Exactly solvable pieces for the spin-1/2 Heisenberg model on the staggered dimer square lattice, J = (1/4, 1/3, 1)

Spins 1/2 sit on the infinite staggered dimer square lattice. Its 2D cell has two sites (A1, A2), and A2(−1,1) is A2 shifted by (−1,1) cells. Each cell's four bonds form three symmetry classes:
class 1, J₁ = 1/4: A1–A2 (making dimers)
class 2, J₂ = 1/3: A1–A2(−1,1) (making dimers)
class 3, J₃ = 1: A1–A2(−1,0), A1–A2(0,1) (making chains)
H = Σ J Sᵢ·Sⱼ counts each bond once, with ħ = 1. Bound the ground-state energy per site, e.

Decimal bounds are rounded outwards (lower ones down, upper ones up). Gaps and percentages come from the printed numbers.

Let cₖ be the mean of ⟨S·S⟩ over class k. The classes have 1/2, 1/2 and 1 bonds per site, so e = (1/8)c₁ + (1/6)c₂ + c₃. An operator inequality on a small piece, averaged over its symmetry copies, constrains c₁, c₂ and c₃ in any state. Minimizing e under such constraints gives a lower bound. A piece's sites are numbered as listed, and a sum of spins shares its letter with its quantum number.

Single bonds allow −3/4 ≤ c₁, c₂, c₃ ≤ 1/4, so e ≥ −31/32, with the optimum c = (−3/4, −3/4, −3/4).

Stars.
(a) On the two-arm star {A1, A2(−1,0), A2(0,1)}, K = S₂+S₃ and T = S₁+K give S₁·K = (1/2)T(T+1) − (1/2)K(K+1) − 3/8, with minimum −1 at (K, T) = (1, 1/2) (next 0 at (0, 1/2), then 1/2 at (1, 3/2)). Its two bonds of class 3 give 2c₃ ≥ −1, which the last optimum's −3/2 violates.
(b) On the three-arm star {A1, A2, A2(−1,0), A2(0,1)}, K = S₂+S₃+S₄ and T = S₁+K give S₁·K = (1/2)T(T+1) − (1/2)K(K+1) − 3/8, with minimum −5/4 at (K, T) = (3/2, 1) (next −3/4 at (1/2, 0), then 1/4 at (1/2, 1)). Its bonds 1–2 (class 1) and 1–3, 1–4 (class 3) give c₁ + 2c₃ ≥ −5/4, which the last optimum's −9/4 violates.
(c) The three-arm star {A1, A2(−1,0), A2(0,1), A2(−1,1)} has the levels of (b). Its bonds 1–4 (class 2) and 1–2, 1–3 (class 3) give c₂ + 2c₃ ≥ −5/4, which the last optimum's −9/4 violates.
By (a), (b) and (c), e = (5/24)(2c₃) + (1/8)(c₁ + 2c₃) + (1/6)(c₂ + 2c₃) ≥ −5/24 − 5/32 − 5/24 = −55/96, now at c = (−1/4, −1/4, −1/2).

Complete multipartite pieces.
(d) On the square {A1, A1(1,0), A2, A2(0,1)} (opposite corners first), K = S₁+S₂, L = S₃+S₄ and T = K+L give K·L = (1/2)T(T+1) − (1/2)L(L+1) − (1/2)K(K+1), with minimum −2 at (K, L, T) = (1, 1, 0) (next −1 at (1, 1, 1)). Its bonds 1–3 (class 1), 2–4 (class 2) and 1–4, 2–3 (class 3) give c₁ + c₂ + 2c₃ ≥ −2, which the last optimum's −3/2 satisfies.
They gain nothing, as c = (−1/4, −1/4, −1/2) still satisfies the one inequality kept for these pieces.

Trial states give upper bounds.
Put A2 down and A1 up in every cell. Then 1 of 1, 1 of 1 and 2 of 2 bonds are antiparallel, so c = (−1/4, −1/4, −1/4) and e ≤ −31/96 < −0.3229.
On each antiparallel bond of class 3, with i up and j down, now apply exp(−2iθ SˣᵢSʸⱼ), and write s = sin θ, u = cos θ. These gates commute, and a partner of spin S shortens a site's mean spin by u^(2S). Summing 2S over a site's partners gives m = 2. With g = uᵐ⁻¹, a gated bond's ⟨S·S⟩ is multiplied by gᵢgⱼ + s(gᵢ + gⱼ), and any other's by u^(2S) for each partner that its ends don't share:
  c₁ = −(1/4)u⁴
  c₂ = −(1/4)u⁴
  c₃ = −(1/4)u² − (1/2)su
At s = 0.45, c ≈ (−0.1590, −0.1590, −0.4003) and e ≤ −0.4466.
Or isolate the bond {A1, A2(−1,0)}, repeated in every cell. Rotation-averaged ground states make all other bonds vanish. So e ≤ (−3/4)/2 = −3/8 = −0.375.

Each row keeps the pieces above it, except in the last column. Gaps run from the exact fractions above to the −0.4466 of the gated state, relative to its magnitude.
pieces added | inequalities kept for these pieces (the strongest for each left side) | e ≥ | gap | e ≥ from these and single bonds
single bonds | 6 | −0.9688 | 117% | −0.9688
stars | 8 | −0.5730 | 28% | −0.5730
complete multipartite pieces | 1 | −0.5730 | 28% | −0.8438
The last column also rests on:
  for complete multipartite pieces, e = (1/24)c₂ + (3/4)c₃ + (1/8)(c₁ + c₂ + 2c₃) ≥ −1/32 − 9/16 − 1/4 = −27/32
Of the inequalities kept in all rows together, five aren't printed above, as no bound in the table needs them.

So −0.5730 ≤ e ≤ −0.4466. The gated state leaves slack 0.1994 in (a), 0.2904 in (b) and 0.2904 in (c). Multiplied by 5/24, 1/8 and 1/6, that is 33%, 29% and 38% of the gap of 0.1264. With e ≤ −0.4466, the inequalities above force −0.500 ≤ c₃ ≤ −0.227.

Varying J₂ alone also uses:
  c₁ + c₂ + 2c₃ ≥ −3/2, from equal weights on the four-arm star {A1, A2, A2(−1,0), A2(0,1), A2(−1,1)}
The bound is then a broken line:
J₂ | optimal c | e ≥
0 to 1 | (−1/4, −1/4, −1/2) | −17/32 − (1/8)J₂
1 to 2 | (−1/4, −3/4, −1/4) | −9/32 − (3/8)J₂